Charge transfer with five strictly correlated electrons on 9 sites of a triangular lattice

A finite lattice model has five electrons, at most one per site. Along two unit vectors at 60°, the sites are A (1,0), B (0,1), C (1,1), D (2,1), E (5,0), F (6,0), G (4,1), H (5,1), J (4,2):

   A       E F
  B C D   G H
           J

The gate-screened pair energy 120(1/r − 1/√(r² + 4)) is rounded to w = 66, 24, 18, 9, 7, 4, 3, 3, 2, 2, 1 at squared distances r² = 1, 3, 4, 7, 9, 13, 16, 19, 21, 25, 31. For 0 ≤ x ≤ 0.7 the mean occupations are ρ = A 0.2, B 0.1 + x, C 0.2, D 0.3 + x, E 1 − x, F 0.6, G 0.8, H 0.8, J 1 − x. A plan is a mixture of configurations (lists of occupied sites) with these means, and V(x) is the least mean repulsion of any plan.

The pair energies are
   B  C  D E  F  G  H  J
A 66 66 24 3  2  4  2  3
B    66 18 2  1  3  2  2
C       66 4  2  7  3  4
D          9  4 18  7  9
E            66 66 66 24
F               24 66 18
G                  66 66
H                     66

Lower bounds. For a potential u on the sites, let c be the least of repulsion minus summed u over the 126 configurations. Averaging over a plan gives V(x) ≥ c + Σ u_i ρ_i(x), a line of slope u_B + u_D − u_E − u_J. Each u below is optimal at the stated x, and a configuration that attains c is in brackets.
1. At x = 0, u = (3, 0, 9, 32, 216, 165, 225, 256, 168) has c = 366 − 868 = −502 (AEGHJ) and Σuρ = 879.8 − 352x, so V ≥ 377.8 − 352x.
2. At x = 0.7, u = (8, 0, 53, 31, 55, 7, 68, 62, 16) has c = 210 − 169 = 41 (ABDGH) and Σuρ = 200.7 − 40x, so V ≥ 241.7 − 40x.
3. Lines 1 and 2 cross at x ≈ 0.44, where u = (8, 0, 13, 35, 140, 92, 187, 181, 135) has c = 265 − 551 = −286 (ADEGH) and Σuρ = 639.3 − 240x, so V ≥ 353.3 − 240x.
4. Lines 1 and 3 cross at x ≈ 0.22, where u = (4, 0, 9, 31, 179, 130, 188, 220, 136) has c = 276 − 637 = −361 (AEFGJ) and Σuρ = 731.3 − 284x, so V ≥ 370.3 − 284x.
5. Lines 2 and 3 cross at x ≈ 0.56, where u = (8, 0, 53, 31, 96, 48, 143, 137, 91) has c = 287 − 437 = −150 (ACEGH) and Σuρ = 461.3 − 156x, so V ≥ 311.3 − 156x.
6. Lines 1 and 4 cross at x ≈ 0.11, where u = (3, 0, 9, 31, 185, 135, 194, 226, 137) has c = 366 − 745 = −379 (AEGHJ) and Σuρ = 750.7 − 291x, so V ≥ 371.7 − 291x.
7. Lines 3 and 4 cross at x ≈ 0.39, where u = (8, 0, 13, 35, 178, 130, 187, 219, 135) has c = 265 − 627 = −362 (ADEGH) and Σuρ = 730.5 − 278x, so V ≥ 368.5 − 278x.

Upper bounds. At both ends, and wherever the highest line changes, a plan attains it:
x = 0: 0.2 AEGHJ + 0.2 CEGHJ + 0.2 DEFHJ + 0.2 EFGHJ + 0.1 BEFGJ + 0.1 DEFGJ costs 0.2·366 + 0.2·372 + 0.2·335 + 0.2·528 + 0.1·272 + 0.1·304 = 377.8.
Lines 1 and 6, x = 6.1/61 = 0.1: 0.2 AEGHJ + 0.2 BEFGJ + 0.2 CEGHJ + 0.2 DEFHJ + 0.1 DEFGH + 0.1 DFGHJ costs 0.2·366 + 0.2·272 + 0.2·372 + 0.2·335 + 0.1·392 + 0.1·344 = 342.6.
Lines 6 and 4, x = 1.4/7 = 0.2: 0.2 AEGHJ + 0.2 BDEGH + 0.2 DEFHJ + 0.1 BEFGJ + 0.1 CEFGJ + 0.1 CFGHJ + 0.1 DFGHJ costs 0.2·366 + 0.2·257 + 0.2·335 + 0.1·272 + 0.1·281 + 0.1·322 + 0.1·344 = 313.5.
Lines 4 and 7, x = 1.8/6 = 0.3: 0.3 BDEGH + 0.2 AEFGJ + 0.2 CFGHJ + 0.1 BDEHJ + 0.1 DEFHJ + 0.1 DFGHJ costs 0.3·257 + 0.2·276 + 0.2·322 + 0.1·205 + 0.1·335 + 0.1·344 = 285.1.
Lines 7 and 3, x = 15.2/38 = 0.4: 0.2 BDEGH + 0.2 BDEHJ + 0.1 ADFGH + 0.1 AEFGJ + 0.1 BDFGH + 0.1 CEFGJ + 0.1 CFGHJ + 0.1 DFGHJ costs 0.2·257 + 0.2·205 + 0.1·217 + 0.1·276 + 0.1·209 + 0.1·281 + 0.1·322 + 0.1·344 = 257.3.
Lines 3 and 5, x = 42/84 = 0.5: 0.2 ADFGH + 0.2 BDEGH + 0.2 BDEHJ + 0.1 BDFGH + 0.1 BDFGJ + 0.1 CEFGJ + 0.1 CFGHJ costs 0.2·217 + 0.2·257 + 0.2·205 + 0.1·209 + 0.1·163 + 0.1·281 + 0.1·322 = 233.3.
Lines 5 and 2, x = 69.6/116 = 0.6: 0.3 BDFGH + 0.2 BDFGJ + 0.1 ACEGH + 0.1 ADFGH + 0.1 BDEGH + 0.1 BDEHJ + 0.1 CDEHJ costs 0.3·209 + 0.2·163 + 0.1·287 + 0.1·217 + 0.1·257 + 0.1·205 + 0.1·258 = 217.7.
x = 0.7: 0.4 BDFGH + 0.2 BDFGJ + 0.1 ACDEH + 0.1 ACDGH + 0.1 BDEGH + 0.1 BDEHJ costs 0.4·209 + 0.2·163 + 0.1·250 + 0.1·263 + 0.1·257 + 0.1·205 = 213.7.
Mixing neighbouring plans attains it in between, so V is exact throughout. Its greatest sag below its end-to-end chord is 27.29, and relative to that the largest gap was 89% with 2 lines, 27% with 3, 18% with 4, 2.3% with 5 and 1.9% with 6.

At a kink two potentials are optimal, so their difference stops a combination of counts n from fluctuating:
x | slope | in every optimal plan
0.1 | −352 → −291 | 31n(ABC) + 30n(D) + n(FH) = 32, and also n(ABCD) = 1
0.2 | −291 → −284 | 7n(A) + 6n(BCD) + 5n(J) + n(F) = 12, and also n(EFGH) = 3
0.3 | −284 → −278 | 5n(ACD) + n(BF) = 6
0.4 | −278 → −240 | n(EFH) = 2
0.5 | −240 → −156 | 21n(C) + 11n(AB) + 10n(D) = 21, and also n(CD) = 1
0.6 | −156 → −40 | 75n(GHJ) + 41n(EF) = 191
For any bias b between −156 and −40, V(x) − bx is least at x = 0.6.